Lehmann's bounds on two ³A₁ levels of two electrons on three charges 3/4 (isosceles triangle with apex angle 120°, R = 2 bohr)

Two electrons move in the continuum around fixed point charges: X(1) and X(3) are each a distance R from X(2), at an angle of 120°, where R = 2. In atomic units Ĥ = h₁ + h₂ + 1/r₁₂, with h = −∇²/2 − (3/4)/r_X(1) − (3/4)/r_X(2) − (3/4)/r_X(3). Energies omit the Coulomb energy among the centres, 2·(9/16)/2 + (9/16)/3.464 ≈ 0.725. The point group is C2v, with X(1) at (0, 1.73, −0.33), X(2) at (0, 0, 0.67) and X(3) at (0, −1.73, −0.33). In the sector ³A₁ (totally symmetric), the levels are E₀ ≤ E₁ ≤ …, with each multiplet counted once. Enclose the lowest few together.

Energy bounds are rounded outwards (lower ones and ρ down, upper ones up), and certified gaps are rounded up. The height above E₀ and its percentage come from the printed bounds.

The states of h below −0.119 are counted by the eigenvalues above 1 of its Birman–Schwinger kernel. Expanding that in 1518 Sturmians, with a bound on the rest, shows that eigenvalue number 31 is at most 0.966, so there are only 30: 13×a₁ + 7×b₂ + 7×b₁ + 3×a₂. Gaussian orbitals |i⟩ approximate those, and 6×a₁ + 3×b₂ + a₂ + 3×b₁ more allow for correlation. Bounds on their residuals prove h ≥ Σ eᵢ|i⟩⟨i| − 0.119(1 − P), where P projects on all 43. These are the main ones used below, with their radius about the centre of charge, their mean inverse distance from each kind of centre (which shows where they sit) and their e:

orbital | √⟨r²⟩ | ⟨1/r_X(1)⟩ | ⟨1/r_X(2)⟩ | e
1a₁ | 1.78 | 0.57 | 0.83 | −1.0385
2a₁ | 2.96 | 0.40 | 0.52 | −0.5282
3a₁ | 4.4 | 0.29 | 0.37 | −0.4004
4a₁ | 4.4 | 0.32 | 0.28 | −0.3263
5a₁ | 5.5 | 0.21 | 0.22 | −0.2584
6a₁ | 6.8 | 0.19 | 0.22 | −0.2462
7a₁ | 8.6 | 0.16 | 0.19 | −0.2055
8a₁ | 9.1 | 0.17 | 0.15 | −0.1760

Without repulsion a configuration has its bare energy, the sum of its e. A state with an electron outside P is only known to lie above −1.0385 − 0.119 = −1.1575, a ceiling on every bound from these orbitals. Bazley's projection restores part of the repulsion: by Cauchy–Schwarz, 1/r₁₂ is at least the operator that is (Q r₁₂ Q)⁻¹ on a set Q of configurations and 0 elsewhere, so that replacement lowers every level.

Alone in Q, a configuration is lifted by 1/⟨r₁₂⟩, which is less than its true ⟨1/r₁₂⟩, while the others stay at their bare energies. The lowest few are:

sector | configuration | bare | ⟨r₁₂⟩ | bare + 1/⟨r₁₂⟩ | ⟨1/r₁₂⟩
³A₁ | 1a₁ 2a₁ | −1.0385 − 0.5282 = −1.5667 | 3.449 | −1.28 | 0.338
³A₁ | 1a₁ 3a₁ | −1.0385 − 0.4004 = −1.4389 | 4.389 | −1.21 | 0.268
³A₁ | 1a₁ 4a₁ | −1.0385 − 0.3263 = −1.3648 | 4.483 | −1.14 | 0.266
³A₁ | 1a₁ 5a₁ | −1.0385 − 0.2584 = −1.2969 | 5.464 | −1.11 | 0.214
³A₁ | 1a₁ 6a₁ | −1.0385 − 0.2462 = −1.2847 | 6.561 | −1.13 | 0.186
³A₁ | 1a₁ 7a₁ | −1.0385 − 0.2055 = −1.2440 | 8.190 | −1.12 | 0.153
³A₁ | 1a₁ 8a₁ | −1.0385 − 0.1760 = −1.2145 | 8.749 | −1.10 | 0.145

That projection supplies a ρ ≤ Eₙ. Take the lowest n Ritz functions ψ of K correlated Gaussians, with upper bounds λ and residuals r = (Ĥ − λ)ψ. If their matrix of (Ĥ − x)(Ĥ − ρ) has k negative eigenvalues, then at least k levels lie between x and ρ, so Eₙ₋ₖ > x. That is Lehmann's bound. Even with half its kinetic energy, h is certified to stay above −1.39. So with T the electrons' kinetic energy and any s > 0, Ĥ + c ≥ (T + s)/2 for c = 2.78 + s/2. Dividing the product by Ĥ + c gives a weighted bound, in which (ρ + c)μ takes the place of ‖r‖² when x is near λ, for a certified μ ≥ 2⟨r|(T + s)⁻¹|r⟩. For comparison, "one by one" estimates the gap from applying that to single functions from the top down, each taking as its ρ the better of the result for the level above and Bazley's bound on it.

³A₁ has 19·18/2 (a₁⊗a₁) + 10·9/2 (b₂⊗b₂) + 10·9/2 (b₁⊗b₁) + 4·3/2 (a₂⊗a₂) = 267 configurations. With Q made from the lowest orbitals:

orbitals | size of Q | E₀ ≥ | E₁ ≥ | E₂ ≥
3 | 1 | −1.4389 | −1.3648 | −1.2969
6 | 6 | −1.2969 | −1.2847 | −1.2744
9 | 9 | −1.2969 | −1.2847 | −1.2730
13 | 21 | −1.2724 | −1.2440 | −1.2145
30 | 123 | −1.2708 | −1.2119 | ceiling
36 | 175 | −1.2694 | −1.2114 | ceiling
43 | 267 | −1.2645 | −1.2091 | ceiling

Take n = 2, ρ = −1.158, s = 0.5 and c = 3.03. In brackets is each Ritz value's gap to its weighted lower bound, with both rounded outwards:

K | λ₀ | λ₁ | seconds
8 | −1.240 (0.696) | −1.193 (0.607) | 0.2
16 | −1.2548 (0.2644) | −1.2028 (0.2687) | 0.5
32 | −1.2600 (0.0607) | −1.2061 (0.0956) | 1.1
64 | −1.2613 (0.0114) | −1.2072 (0.0165) | 2.9
128 | −1.2615 (0.0018) | −1.2073 (0.0027) | 10
256 | −1.26158 (0.00024) | −1.20738 (0.00039) | 38

At K = 256, the certified gaps compare with the estimates from the matrix's diagonal alone:

level | ‖r‖²/(ρ − λ) | unweighted gap | μ(ρ + c)/(ρ − λ) | weighted gap | one by one
E₀ | 0.00691/0.10358 ≈ 0.067 | 0.10 | 1.29×10⁻⁵·1.872/0.10358 ≈ 0.00023 | 0.00024 | 0.00044
E₁ | 0.00750/0.04938 ≈ 0.15 | 0.12 | 9.89×10⁻⁶·1.872/0.04938 ≈ 0.00037 | 0.00039 | 0.00037

Unweighted, λ − ‖r‖²/(ρ − λ) is lower for the top function (about −1.36) than for the first (−1.33), and counting down from ρ gives the lowest bound to E₀.

level | leading configurations (uncertified) | best enclosure | height above E₀
E₀ | 1a₁ 2a₁ 88%, 1a₁ 6a₁ 7% | [−1.26182, −1.26158] | —
E₁ | 1a₁ 3a₁ 80%, 1a₁ 7a₁ 14% | [−1.20777, −1.20738] | [0.05381, 0.05444] (±0.58%)